Stability against breakup of charges (−1, −2, +2, +2, −1) of masses (5, 5, 1, 1, 1) in a plane

Five point charges move in a continuous plane, with H = Σ pᵢ²/2mᵢ + Σᵢ<ⱼ qᵢqⱼ/rᵢⱼ and ħ = 1. Particles 1 to 5 have charges −1, −2, +2, +2, −1 and masses 5, 5, 1, 1, 1. E is the bottom of the spectrum, at zero total momentum, with identical particles symmetric in space. Labels such as 13 name groups of particles. Is there a bound state, and by how much?

All bounds are rounded outwards (lower ones down, upper ones up), with T rounded up. Percentages come from the printed numbers and, except the first trial function's, are rounded down.

By the HVZ theorem the continuum starts at the lowest breakup into two fragments. A trial energy proves binding only against lower bounds on those. A fragment with no attraction counts as 0, and a pair with attraction −g/r and ν = 1/mᵢ + 1/mⱼ has −2g²/ν. Triples are bounded below by a verified local energy (Barta) or by their pairs, and quadruples by a splitting into triples. Upper bounds come from Gaussians or from their own breakups. Rounded outwards:
13, 14: g = 2, ν = 1.2, energy [−6.667, −6.666]
23, 24: g = 4, ν = 1.2, energy [−26.667, −26.666]
35, 45: g = 2, ν = 2, energy −4
123, 124: [−26.936, −26.733], at least 0.24% below its pair 23
134: [−6.684, −6.666], not shown to be below its pair 13
135, 145: [−8.492, −8.454], at least 26% below its pair 13
234: [−29.919, −29.717], at least 11% below its pair 23
235, 245: [−26.748, −26.666], not shown to be below its pair 23
345: [−4.009, −4.000], not shown to be below its pair 35
1234: [−46.102, −38.287]
1235, 1245: [−26.951, −26.733]
1345: [−12.693, −10.666]
2345: [−37.633, −34.414]

The breakups, up to symmetry, are:
fragments | their charges | energy
1234 + 5 | +1, −1 | [−46.102, −38.287]
135 + 24 | 0, 0 | [−35.159, −35.120]
2345 + 1 | +1, −1 | [−37.633, −34.414]
235 + 14 | −1, +1 | [−33.415, −33.332]
123 + 45 | −1, +1 | [−30.936, −30.733]
234 + 15 | +2, −2 | [−29.919, −29.717]
1235 + 4 | −2, +2 | [−26.951, −26.733]
1345 + 2 | +2, −2 | [−12.693, −10.666]
134 + 25 | +3, −3 | [−6.684, −6.666]
345 + 12 | +3, −3 | [−4.009, −4.000]
125 + 34 | −4, +4 | 0
The lowest is 1234 + 5. If the lowest breakup has oppositely charged fragments, their 1/r tail binds them. So it's enough to get below the breakups whose fragments aren't oppositely charged, which lie at or above −35.159 (135 + 24). The fragments 1234 + 5 already do, so the system is bound whatever a trial function gives.

A first trial function is exp(−Σ aᵢⱼrᵢⱼ²), with a₁₃ = a₁₄ = 1.9, a₂₃ = a₂₄ = 7.5, a₃₅ = a₄₅ = 0.30 and the rest zero. Its kinetic energy is Σaν ≈ (2 × 1.9 × 1.2 + 2 × 7.5 × 1.2 + 2 × 0.30 × 2) ≈ 23.8. Each ⟨1/r⟩ is √(2π/Ω), where Ω is the pair's resistance in a network of conductances aᵢⱼ: Ω₁₂ = 0.3298, Ω₁₃ = Ω₁₄ = 0.3147, Ω₁₅ = 1.930, Ω₂₃ = Ω₂₄ = 0.1182, Ω₂₅ = 1.733, Ω₃₄ = 0.2062, Ω₃₅ = Ω₄₅ = 1.718. The potential energy is 2 × 4.365 − 4 × 4.468 + 1.804 − 8 × 7.291 + 2 × 1.904 + 4 × 5.520 − 4 × 1.912 ≈ −47.4. The total, about −23.6, is 49% short of −46.102.

Sums of such Gaussians, symmetrized and with every aᵢⱼ locally optimized as a random search adds terms, under a growing cap on their widths, give in ball arithmetic the upper bounds U. Margins are relative, and rounded down.
Gaussians | U | margin below −46.102 | below −38.287 (no proof) | seconds
1 | −30.2 | −34.5% | −21.2% | 0.02
4 | −37.0 | −19.8% | −3.37% | 0.1
12 | −39.2 | −15.0% | 2.38% | 0.5
35 | −40.009 | −13.3% | 4.49% | 1.7
100 | −40.180 | −12.9% | 4.94% | 6.7
300 | −40.212 | −12.8% | 5.02% | 34

The system is bound, as argued above. But U doesn't get below −46.102, so no least binding energy is proved. A separate splitting of H into triples gives E ≥ −52.61, so the binding energy is at most 14.4.

In the last trial state (⟨1/r⟩ is rounded so as to raise the energy, and ⟨r⟩ is uncertified):
pairs | qᵢqⱼ | ⟨1/r⟩ | ⟨r⟩ | ⟨r⟩ of the pair alone
12 | +2 | 5.0456 | 0.287 | –
13, 14 | −2 | 6.1743 | 0.296 | 0.300
15 | +1 | 2.5881 | 0.629 | –
23, 24 | −4 | 10.057 | 0.217 | 0.150
25 | +2 | 2.7763 | 0.600 | –
34 | +4 | 4.7254 | 0.331 | –
35, 45 | −2 | 3.0992 | 0.604 | 0.500
Its potential energy is thus V ≤ −80.416, and its kinetic energy is found to be T ≤ 8.8328/m₁ + 28.515/m₂ + 15.570/m₃ + 15.570/m₄ + 1.6034/m₅. For other masses the same state, best dilated, gives E ≤ −V²/(4T). That proves binding if it's below each breakup whose fragments don't have opposite charges, since a 1/r tail binds any that do. For a fragment of three or more, lighter particles keep the lower bound, and ones f times as heavy at worst multiply it by f. For example:
change | T | E ≤ | those breakups ≥ | verdict
m₁ × 0.8 | 40.655 | −39.76 | −35.16 (135 + 24) | bound
m₁ × 1.25 | 39.860 | −40.55 | −37.29 (135 + 24) | bound
m₂ × 0.8 | 41.639 | −38.82 | −34.10 (135 + 24) | bound
m₂ × 1.25 | 39.073 | −41.37 | −36.08 (135 + 24) | bound
m₃ × 0.8 | 44.106 | −36.65 | −35.16 (135 + 24) | bound
m₃ × 1.25 | 37.099 | −43.57 | −40.50 (145 + 23) | bound
m₅ × 0.8 | 40.614 | −39.80 | −35.16 (135 + 24) | bound
m₅ × 1.25 | 39.893 | −40.52 | −37.29 (135 + 24) | bound
m₃ and m₄ × 0.8 | 47.998 | −33.68 | −30.57 (135 + 24) | bound
m₃ and m₄ × 1.25 | 33.985 | −47.57 | −42.62 (135 + 24) | bound